Exactly solvable pieces for the mixed-spin (1/2, 3/2) Heisenberg model on a modulated kagome lattice, J = (1, 1/3, 1/2, 1/2)

Spins 1/2 (A sites) and 3/2 (B sites) sit on an infinite kagome lattice with a periodic pattern of couplings. Its 2D cell has nine sites (A1 to A6, B1 to B3), and B3(1,−1) is B3 shifted by (1,−1) cells. Each cell's 18 bonds form four symmetry classes:
class 1, J₁ = 1: A1–A4, A2–A3, A5–A6 (making dimers)
class 2, J₂ = 1/3: A1–B3, A2–B2, A3–B2, A4–B3, A5–B1, A6–B1 (making three-site paths)
class 3, J₃ = 1/2: A1–B1, A2–B1, A3–B3(1,−1), A4–B2(0,1), A5–B2(−1,1), A6–B3(0,−1) (making three-site paths)
class 4, J₄ = 1/2: A1–A2, A3–A6(1,0), A4–A5(1,0) (making dimers)
H = Σ J Sᵢ·Sⱼ counts each bond once, with ħ = 1. Bound the ground-state energy per site, e.

Decimal bounds are rounded outwards (lower ones down, upper ones up). Gaps and percentages come from the printed numbers.

Let cₖ be the mean of ⟨S·S⟩ over class k. The classes have 1/3, 2/3, 2/3 and 1/3 bonds per site, so e = (1/3)c₁ + (2/9)c₂ + (1/3)c₃ + (1/6)c₄. An operator inequality on a small piece, averaged over its symmetry copies, constrains c₁, c₂, c₃ and c₄ in any state. Minimizing e under such constraints gives a lower bound. A piece's sites are numbered as listed, and a sum of spins shares its letter with its quantum number.

Single bonds allow −3/4 ≤ c₁, c₄ ≤ 1/4 for spins 1/2 and 1/2 and −5/4 ≤ c₂, c₃ ≤ 3/4 for spins 1/2 and 3/2, so e ≥ −77/72, with the optimum c = (−3/4, −5/4, −5/4, −3/4).

Stars.
(a) On the three-arm star {A1, A2, A4, B1}, K = S₂+S₃+S₄ and T = S₁+K give S₁·K = (1/2)T(T+1) − (1/2)K(K+1) − 3/8, with minimum −7/4 at (K, T) = (5/2, 2) (next −5/4 at (3/2, 1), then −3/4 at (1/2, 0)). Its bonds 1–3 (class 1), 1–4 (class 3) and 1–2 (class 4) give c₁ + c₃ + c₄ ≥ −7/4, which the last optimum's −11/4 violates.
(b) On the three-arm star {A1, A4, B1, B3}, K = S₂+S₃+S₄ and T = S₁+K give S₁·K = (1/2)T(T+1) − (1/2)K(K+1) − 3/8, with minimum −9/4 at (K, T) = (7/2, 3) (next −7/4 at (5/2, 2), then −5/4 at (3/2, 1)). Its bonds 1–2 (class 1), 1–4 (class 2) and 1–3 (class 3) give c₁ + c₂ + c₃ ≥ −9/4, which the last optimum's −13/4 violates.
(c) On the four-arm star {A1, A2, A4, B1, B3}, K = S₂+S₃+S₄+S₅ and T = S₁+K give S₁·K = (1/2)T(T+1) − (1/2)K(K+1) − 3/8, with minimum −5/2 at (K, T) = (4, 7/2) (next −2 at (3, 5/2), then −3/2 at (2, 3/2)). Its bonds 1–3 (class 1), 1–5 (class 2), 1–4 (class 3) and 1–2 (class 4) give c₁ + c₂ + c₃ + c₄ ≥ −5/2, which the last optimum's −4 violates.
By (a), (b) and (c), e = (1/9)(c₁ + c₃ + c₄) + (1/6)(c₁ + c₂ + c₃) + (1/18)(c₁ + c₂ + c₃ + c₄) ≥ −7/36 − 3/8 − 5/36 = −17/24, now at c = (−1/4, −3/4, −5/4, −1/4).

Simplices gain nothing, as c = (−1/2, −3/4, −1, −1/4) has the same energy and satisfies the earlier ones and both inequalities kept for these pieces: c₁ + 2c₂ ≥ −9/4, from equal weights on the triangle {A1, A4, B3}; and 2c₃ + c₄ ≥ −9/4, from equal weights on the triangle {A1, A2, B1}.

Pieces with weighted inner bonds.
(d) On the triangle {B1, A5, A6}, K = S₂+S₃ and T = S₁+K give 2S₁·K + 5S₂·S₃ = T(T+1) + (3/2)K(K+1) − 15/2, with minimum −15/4 at (K, T) = (0, 3/2) and (1, 1/2) (next −3/4 at (1, 3/2), then 17/4 at (1, 5/2)). Its bonds 2–3 (class 1) and 1–2, 1–3 (class 2), counted with their weights, give 5c₁ + 4c₂ ≥ −15/4, which the last optimum's −11/2 violates.
(e) On the tailed triangle {A1, A4, A2, B1}, K = S₃+S₄, L = S₂+K and T = S₁+L give 4S₁·L + S₃·S₄ = 2T(T+1) − 2L(L+1) + (1/2)K(K+1) − 15/4, with minimum −25/4 at (K, L, T) = (1, 3/2, 1) and (2, 5/2, 2) (next −17/4 at (1, 1/2, 0) and (2, 3/2, 1)). Its bonds 1–2 (class 1), 1–4, 3–4 (class 3) and 1–3 (class 4), counted with their weights, give 4c₁ + 5c₃ + 4c₄ ≥ −25/4, which the last optimum's −8 violates.
(f) On the tailed triangle {A1, B1, A4, B3}, K = S₃+S₄, L = S₂+K and T = S₁+L give 4S₁·L + S₃·S₄ = 2T(T+1) − 2L(L+1) + (1/2)K(K+1) − 15/4, with minimum −33/4 at (K, L, T) = (1, 5/2, 2) and (2, 7/2, 3) (next −25/4 at (1, 3/2, 1) and (2, 5/2, 2)). Its bonds 1–3 (class 1), 1–4, 3–4 (class 2) and 1–2 (class 3), counted with their weights, give 4c₁ + 5c₂ + 4c₃ ≥ −33/4, which the last optimum's −39/4 violates.
(g) On the bow tie {A1, A2, B1, A4, B3}, K = S₂+S₃, L = S₄+S₅, M = K+L and T = S₁+M give 4S₁·M + S₄·S₅ + S₂·S₃ = 2T(T+1) − 2M(M+1) + (1/2)L(L+1) + (1/2)K(K+1) − 6, with minimum −17/2 at (K, L, M, T) = (1, 1, 2, 3/2), (1, 2, 3, 5/2) and (2, 2, 4, 7/2) (next −13/2), up to swapping like groups of sites. Its bonds 1–4 (class 1), 1–5, 4–5 (class 2), 1–3, 2–3 (class 3) and 1–2 (class 4), counted with their weights, give 4c₁ + 5c₂ + 5c₃ + 4c₄ ≥ −17/2, which the last optimum's −47/4 violates.
By (d), (e), (f) and (g), e = (1/120)(5c₁ + 4c₂) + (253/7200)(4c₁ + 5c₃ + 4c₄) + (1/32)(4c₁ + 5c₂ + 4c₃) + (47/7200)(4c₁ + 5c₂ + 5c₃ + 4c₄) ≥ −1/32 − 253/1152 − 33/128 − 799/14400 = −677/1200, now at c = (−39/100, −9/20, −111/100, 43/200).

Trial states give upper bounds.
Point the spins in a plane, with A1 at 0°, A2 at 30°, A3 at 150°, A4 at 105°, A5 at 315°, A6 at 60°, B1 at 195°, B2 at 270°, B3 at 225°, and turn them by 120° and 0° per cell along the two axes. Then c₁ = (1/6)cos 105° + (1/12)cos 120°, c₂ = (1/2)cos 120° + (1/4)cos 135°, c₃ = (3/4)cos 165° and c₄ = (1/4)cos 30°, so e ≤ −0.3285.
Put B1, B2 and B3 down and A1, A2, A3, A4, A5 and A6 up in every cell. Then 0 of 3, 6 of 6, 6 of 6 and 0 of 3 bonds are antiparallel, so c = (1/4, −3/4, −3/4, 1/4) and e ≤ −7/24 < −0.2916.
On each antiparallel bond, with i up and j down, now apply exp(−2iθ SˣᵢSʸⱼ), and write s = sin θ, u = cos θ. These gates commute, and a partner of spin S shortens a site's mean spin by u^(2S). Summing 2S over a site's partners gives m = 6 (A1, A2, A3, A4, A5, A6) and 4 (B1, B2, B3). With g = uᵐ⁻¹, a gated bond's ⟨S·S⟩ is multiplied by gᵢgⱼ + s(gᵢ + gⱼ), and any other's by u^(2S) for each partner that its ends don't share:
  c₁ = (1/4)u⁶
  c₂ = −(3/4)u⁸ − (3/4)su³ − (3/4)su⁵
  c₃ = −(3/4)u⁸ − (3/4)su³ − (3/4)su⁵
  c₄ = (1/4)u⁶
At s = 0.26, c ≈ (0.2027, −0.9061, −0.9061, 0.2027) and e ≤ −0.4020.
Or isolate the triangles {A1, A2, B1}, {A3, A6(1,0), B3(1,−1)} and {A4, A5(1,0), B2(0,1)}, repeated in every cell. Rotation-averaged ground states make all other bonds vanish. On {A1, A2, B1}, T = S₁+S₂+S₃ gives (1/2)(S₁·S₂ + S₁·S₃ + S₂·S₃) = (1/4)T(T+1) − 21/16, with minimum −9/8 at T = 1/2. So e ≤ (−3 × 9/8)/9 = −3/8 = −0.375.

Each row keeps the pieces above it, except in the last column. Gaps run from the exact fractions above to the −0.4020 of the gated state, relative to its magnitude.
pieces added | inequalities kept for these pieces (the strongest for each left side) | e ≥ | gap | e ≥ from these and single bonds
single bonds | 8 | −1.0695 | 166% | −1.0695
stars | 15 | −0.7084 | 76% | −0.7084
simplices | 2 | −0.7084 | 76% | −0.7917
pieces with weighted inner bonds | 33 | −0.5642 | 40% | −0.5642
The last column also rests on:
  for simplices, e = (2/9)c₁ + (1/9)(c₁ + 2c₂) + (1/6)(2c₃ + c₄) ≥ −1/6 − 1/4 − 3/8 = −19/24
Of the inequalities kept in all rows together, 41 aren't printed above, as no bound in the table needs them.

So −0.5642 ≤ e ≤ −0.4020. The gated state leaves slack 1.1391 in (d), 3.3411 in (e), 0.9059 in (f) and 1.0606 in (g). Multiplied by 1/120, 253/7200, 1/32 and 47/7200, that is 6%, 72%, 17% and 4% of the gap of 0.1622 (99% in all, owing to rounding). With e ≤ −0.4020, single bonds and the lettered inequalities force c₂ ≤ 0.404; c₃ ≤ −0.089.

Varying J₄ alone also uses:
  c₁ + c₄ ≥ −1, from equal weights on the two-arm star {A1, A2, A4}
  c₁ + c₃ ≥ −3/2, from equal weights on the two-arm star {A1, A4, B1}
  4c₃ + 5c₄ ≥ −15/4, from weights 5 (2–3) and 2 (1–2, 1–3) on the triangle {B1, A1, A2}
  4c₁ + 5c₂ + 4c₄ ≥ −25/4, from weights 4 (1–2, 1–3, 1–4) and 1 (3–4) on the tailed triangle {A1, A2, A4, B3}
  2c₁ + 2c₂ + 2c₃ + 2c₄ ≥ −7/2, from weights 2 (2–3, 4–5) and 1 (1–2, 1–3, 1–4, 1–5) on the bow tie {B1, A1, A2, A5, A6}
The bound is then a broken line:
J₄ | optimal c | e ≥
0 to 4/5 | (−39/100, −9/20, −111/100, 43/200) | −3/5 + (43/600)J₄
4/5 to 58/63 | (−39/100, −9/20, −21/20, 7/50) | −29/50 + (7/150)J₄
58/63 to 37/32 | (−43/100, −2/5, −17/20, −7/100) | −116/225 − (7/300)J₄
37/32 to 17/12 | (−61/100, −7/40, −9/20, −39/100) | −353/900 − (13/100)J₄
17/12 to 2 | (−39/100, −9/20, −7/40, −61/100) | −173/600 − (61/300)J₄